First hole band in a continuum model of twisted bilayer MoTe₂ at 2°

Take a moiré period of 10.1 nm and a mass of 0.6 mₑ, rounded so that a wave p = (h, j), in reciprocal vectors 60° apart, costs 33|p|² = 33(h² + hj + j²) meV. Summing over g = (1, 0), (−1, 1), (0, −1), and with illustrative couplings, one valley's holes see −30 Σ cos(g·r + 108°) in layer 1 and −30 Σ cos(g·r − 108°) in layer 2. Tunnelling out of layer 2 multiplies by −24 Σ exp(iq·r), over q = (−1/3, −1/3), (2/3, −1/3), (−1/3, 2/3). Bloch vector k has p = k + G + K in layer 1 and k + G − K in layer 2, with K = (1/3, 1/3). G is any reciprocal vector. With bands E₁(k) ≤ E₂(k) ≤ …, bound the first one's width W and the gap Δ = min E₂ − max E₁, and test whether the band is topological.

Bounds not marked as approximate are rounded outwards (lower ones down, upper ones up), scaled squared distances up and margins down. Percentages and bounds on W and Δ come from the printed numbers.

The potential is at least −88.1 and the tunnelling at most 72 in norm, so H ≥ 33|p|² − 160.1. Using that on the waves beyond a cutoff, in the Schur complement, gives a lower matrix to set against Ritz's. At Γ and ±K, combine each wave with its turns by 120°, which takes (1, 0) to (−1, 1), and by 240°, weighted by 1, ωᵐ and ω²ᵐ, with ω = exp(2πi/3). H conserves this rotation index m, and the waves with |p|² ≤ 1/3 give these small matrices:

k | m | layer: diagonal entry | size of coupling | lowest level ≤ | with more waves
Γ | 0 | 1: 11 − 30 cos 108° ≈ 20.271; 2: 11 − 30 cos 108° ≈ 20.271 | 48 | −27.729 | [−33.000, −32.999]
Γ | 1 | 1: 11 − 30 cos 228° ≈ 31.074; 2: 11 − 30 cos 228° ≈ 31.074 | 24 | 7.074 | [−25.051, −25.050]
Γ | 2 | 1: 11 − 30 cos 348° ≈ −18.344; 2: 11 − 30 cos 348° ≈ −18.344 | 24 | −42.344 | [−47.742, −47.741]
K | 0 | 1: 11 − 30 cos 108° ≈ 20.271; 2: 0 | 24√3 | −32.651 | [−47.107, −47.106]
K | 1 | 1: 11 − 30 cos 348° ≈ −18.344 | – | −18.344 | [−44.104, −44.103]
K | 2 | 1: 11 − 30 cos 228° ≈ 31.074 | – | 31.074 | [−20.903, −20.902]

Inversion with the layers swapped gives −K the levels of K, with the same m. In the whole zone |k| ≤ 1/√3, and one lower matrix serves for all levels below −38 if the omitted waves lie higher:

waves | omitted waves at least | upper − lower for E₁ and E₂ at the corners
24 | 33(√(13/3) − 1/√3)² − 160.1 ≈ −85 | no bound
42 | 33(√(19/3) − 1/√3)² − 160.1 ≈ −36 | up to about 962
72 | 33(√(31/3) − 1/√3)² − 160.1 ≈ 69 | up to about 0.022
108 | 33(√(49/3) − 1/√3)² − 160.1 ≈ 236 | up to about 0.00020

The symmetry k → −k, the rotations and a mirror with complex conjugation leave 1/12 of the zone, a triangle with corners Γ = (0, 0), M = (1/2, 0) and K = (1/3, 1/3). Cut it into cells, and let μ ≤ E₁ be the lower matrix's least eigenvalue. For any point c, μ − 33|k − c|² is concave in k, so its least value at the corners bounds the whole cell. With rounded entries, four triangles give E₁ ≥ −48.307:

corners | μ there | c | 33 × squared distance to c | least difference
Γ, (1/4, 0), (1/12, 1/12) | −47.742, −47.661, −47.731 | (0.12, 0) | 0.476, 0.558, 0.173 | −48.219
(1/12, 1/12), (1/4, 0), (1/6, 1/6) | −47.731, −47.661, −47.606 | (0.16, 0.08) | 0.186, 0.241, 0.269 | −47.917
(1/6, 1/6), M, K | −47.606, −47.342, −47.107 | (0.32, 0.15) | 0.701, 0.921, 1.196 | −48.307
(1/4, 0), M, (1/6, 1/6) | −47.661, −47.342, −47.606 | (0.32, 0.08) | 0.558, 0.806, 0.586 | −48.219

From above, freeze each cell's lowest state at its centre. Its energy is convex in k, so the corners prove E₁ ≤ −46.096, as the two worst cells each keep the better bound that the same test gave on a larger cell, from which they were cut:

corners | frozen state's energy there | bound kept from a larger cell
Γ, (1/4, 0), (1/6, 1/6) | −46.808, −47.382, −47.132 | –
(1/6, 1/6), (1/3, 1/12), K | −47.097, −47.166, −45.983 | −46.096 on (1/6, 1/6), M, K
(1/4, 0), M, (1/6, 1/6) | −47.387, −46.278, −47.105 | –
(1/3, 1/12), M, K | −47.110, −46.847, −46.071 | −46.096 on (1/6, 1/6), M, K

E₂ is bounded from below like E₁, after adding to the lower matrix a large multiple of the projector on the centre's lowest state, which has rank one. Conversely, E₁ ≤ −47.74165 at Γ, E₁ ≥ −47.10670 at K and E₂ ≤ −44.10346 at K, so Δ ≤ 3.00324 and W ≥ 0.63495. The slack is the distance to that, as a share of it. Now bisect the worst cell repeatedly, each half keeping its parent's bound if that is better. Here the corner values and distances aren't rounded.

triangles, at most | min E₁ ≥ | max E₁ ≤ | min E₂ ≥ | W ≤ | slack | time
4 | −48.291 | −46.096 | −44.726 | 2.195 | 246% | 0.3 s
16 | −47.819 | −47.014 | −44.118 | 0.805 | 27% | 1.1 s
64 | −47.7474 | −47.1062 | −44.1036 | 0.6412 | 0.98% | 4.6 s
256 | −47.74189 | −47.10626 | −44.10355 | 0.63563 | 0.11% | 9.7 s

So 0.63495 ≤ W ≤ 0.63563 and 3.00271 ≤ Δ ≤ 3.00324 meV. The band is isolated, with Δ/W ≥ 4.7, and has m = 2, 0 and 0 at Γ, K and −K. Up to sign, their sum is the Chern number modulo 3, so it isn't zero.

As the bias (half of which is added to layer 1, and half taken from the last layer) varies from its 0 meV, these are the lowest state's m and the least margin by which it lies below the next:

bias | Γ | K | −K
0 | 2, by 8.2 | 0, by 3.0 | 0, by 3.0
5 | 2, by 9.4 | 0, by 6.9 | 1, by 0.78
15 | 2, by 15 | 0, by 14 | 1, by 7.7
40 | 2, by 24 | 0, by 34 | 1, by 20
80 | 2, by 31 | 0, by 39 | 1, by 29

So bands 1 and 2 touch at −K between 0 and 5.